A one-dimensional cluster ABCD with contact forces

The real line holds one particle A of mass 4, one particle B of mass 2, one particle C of mass 1 and a fixed centre D. H = Σpᵢ²/2mᵢ + Σgᵢⱼδ(xᵢ − xⱼ) over six pairs (ħ = 1), where g(AB) = 1, g(AC) = −1, g(AD) = −4, g(BC) = −4, g(BD) = −3 and g(CD) = −4. Is ABCD stable, and where is the bottom E of its spectrum?

Decimal bounds, including those on the margin of stability, are rounded outwards (lower ones down, upper ones up). Percentages come from the printed bounds.

A pair of reduced mass μ has the cusp exp(−κ|x|), with κ = −μg: κ(AB) = −1 × 4/3 = −4/3, κ(AC) = 1 × 4/5 = 4/5, κ(AD) = 4 × 4 = 16, κ(BC) = 4 × 2/3 = 8/3, κ(BD) = 3 × 2 = 6 and κ(CD) = 4 × 1 = 4. So AC is bound at −½ × 4/5 × 1 = −2/5, AD is bound at −½ × 16 × 4 = −32, BC is bound at −½ × 8/3 × 4 = −16/3, BD is bound at −½ × 6 × 3 = −9 and CD is bound at −½ × 4 × 4 = −8.

Share each particle's kinetic energy equally among its attractive pairs (two for A, two for B, three for C), which then have reduced masses μ(AC) = 24/11, μ(AD) = 8, μ(BC) = 12/7, μ(BD) = 4 and μ(CD) = 3. Dropping the AB repulsion leaves E ≥ −Σμg²/2 = −9302/77 ≥ −120.8052.

Barta: E is at least the least Hψ/ψ of any positive ψ. The product ψ of the six cusps cancels every δ, and decays in each gap at the rate a = Σκ of the pairs spanning it. With vᵢ = −∂ᵢ ln ψ/mᵢ, the twelve orderings up to reflection have
ordering | a | v | Hψ/ψ = −Σ½mv² | probability
ABCD | 232/15, 382/15, 26 | −58/15, −5, −8/15, 0 | −2477/45 | 0.0165
ABDC | 232/15, 382/15, 112/15 | −58/15, −5, 0, 112/15 | −745/9 | 0.0573
ACBD | 232/15, 64/3, 26 | −58/15, −88/15, −7/3, 0 | −473/9 | 0.0196
ACDB | 232/15, 64/3, 22/3 | −58/15, −88/15, 0, 11/3 | −545/9 | 0.0697
ADBC | 232/15, 142/15, 112/15 | −58/15, 0, 1, 112/15 | −529/9 | 0.1542
ADCB | 232/15, 142/15, 22/3 | −58/15, 0, 32/15, 11/3 | −2053/45 | 0.1570
BACD | 22/3, 382/15, 26 | −11/3, −68/15, −8/15, 0 | −2461/45 | 0.0347
BADC | 22/3, 382/15, 112/15 | −11/3, −68/15, 0, 112/15 | −3709/45 | 0.1209
BCAD | 22/3, 142/15, 26 | −11/3, −32/15, −62/15, 0 | −449/9 | 0.0934
BDAC | 22/3, 64/3, 112/15 | −11/3, 0, 52/15, 112/15 | −2941/45 | 0.1443
CABD | 112/15, 64/3, 26 | −112/15, −52/15, −7/3, 0 | −2581/45 | 0.0407
CBAD | 112/15, 142/15, 26 | −112/15, −1, −62/15, 0 | −2837/45 | 0.0917
The least value, in ABDC, proves E ≥ −745/9 ≥ −82.7778. The probabilities go as 1/Πa, and averaging with their unrounded values gives E ≤ −61.1970.

The v need not be a gradient. Squaring ∂ᵢ + mᵢvᵢ proves E ≥ −max Σ½mv² whenever the separation speeds of two neighbours, before and after their exchange, add up to at least −2g: −2 for AB, 2 for AC, 8 for AD, 8 for BC, 6 for BD and 8 for CD. The centre D keeps v = 0. The optimum rounds to this, with v reversed and negated in mirror images.
ordering | v | Σ½mv²
ABCD | −4.02, −5.33, −1.66, 0 | 62.1075
ABDC | −3.42, −4.35, 0, 6.34 | 62.4131
ACBD | −4.27, −6.51, −2.18, 0 | 62.40825
ACDB | −4.17, −5.09, 0, 3.82 | 62.32425
ADBC | −3.92, 0, 1.65, 7.6 | 62.3353
ADCB | −4.1, 0, 2.91, 4.96 | 62.45565
BACD | −4.01, −4.7, −2.1, 0 | 62.4651
BADC | −3.13, −4.2, 0, 5.9 | 62.4819
BCAD | −5.14, −3.3, −3.9, 0 | 62.2846
BDAC | −3.3, 0, 3.8, 6.72 | 62.3492
CABD | −7.76, −3.52, −2.7, 0 | 62.1796
CBAD | −7.42, −1.26, −4.08, 0 | 62.4086
In BDAC, for instance, BD has 3.3 + 2.7 = 6 with DBAC, DA has 3.8 + 4.2 = 8 with BADC and AC has 2.92 − 0.92 = 2 with BDCA. Hence E ≥ −62.4819.

For an upper bound, let the rate in a gap depend freely on the two groups that it separates: a = 15.9 for A–BCD, 7.8 for B–ACD, 7 for C–ABD, 26.7 for D–ABC, 24.9 for AB–CD, 21.5 for AC–BD and 10.6 for AD–BC.
ordering | probability | v | Σ½mv² | contacts Σga
ABCD | 0.0171 | −3.975, −4.5, −1.8, 0 | 53.47 | 15.9 − 99.6 − 106.8 = −190.5
ABDC | 0.0652 | −3.975, −4.5, 0, 7 | 76.35 | 15.9 − 74.7 − 28 = −86.8
ACBD | 0.0198 | −3.975, −5.6, −2.6, 0 | 54.04 | −15.9 − 86 − 80.1 = −182
ACDB | 0.0678 | −3.975, −5.6, 0, 3.9 | 62.49 | −15.9 − 86 − 23.4 = −125.3
ADBC | 0.1531 | −3.975, 0, 1.8, 7 | 59.34 | −63.6 − 31.8 − 28 = −123.4
ADCB | 0.1374 | −3.975, 0, 2.8, 3.9 | 50.73 | −63.6 − 42.4 − 31.2 = −137.2
BACD | 0.0348 | −3.9, −4.275, −1.8, 0 | 53.38 | 7.8 − 24.9 − 106.8 = −123.9
BADC | 0.1329 | −3.9, −4.275, 0, 7 | 76.26 | 7.8 − 99.6 − 28 = −119.8
BCAD | 0.0818 | −3.9, −2.8, −4.025, 0 | 51.53 | −31.2 − 10.6 − 106.8 = −148.6
BDAC | 0.1539 | −3.9, 0, 3.625, 7 | 65.99 | −23.4 − 86 − 7 = −116.4
CABD | 0.0450 | −7, −3.625, −2.6, 0 | 57.54 | −7 + 21.5 − 80.1 = −65.6
CBAD | 0.0912 | −7, −1.8, −4.025, 0 | 60.14 | −28 + 10.6 − 106.8 = −124.2
The unrounded entries give E ≤ −61.6522, and sums of 3, 8 and 24 such functions give −61.7411, −61.8826 and −61.9254 (1.2 s).

Against E ≤ −61.9254, relative gaps are 95% for shared kinetic energy, 34% for Barta and 0.73% for the unrounded v, whose bound is −62.3789 (30 ms). Dropping the AB repulsion lowers that to −67.176. Uncertified, the optimum's multipliers (and the trial state) give probability 0.169 (0.162) to BDAC, 0.150 (0.151) to ADBC and 0.161 (0.145) to BADC, the trial state's three likeliest orderings, while ⟨δ⟩ is 4.32 (4.48) for AB, 4.66 (4.55) for AC, 15.91 (15.92) for AD, 4.50 (4.35) for BC, 6.55 (6.66) for BD and 5.79 (5.69) for CD.

The same bound on the fragments gives thresholds of at least −43.5360 for B + ACD, −112/3 for AD + BC, at least −37.1983 for C + ABD, at least −30.7189 for A + BCD, −47/5 for AC + BD, −8 for AB + CD and at least −5.6394 for D + ABC. So ABCD is stable, by at least 18.3894, or about 30% of |E|.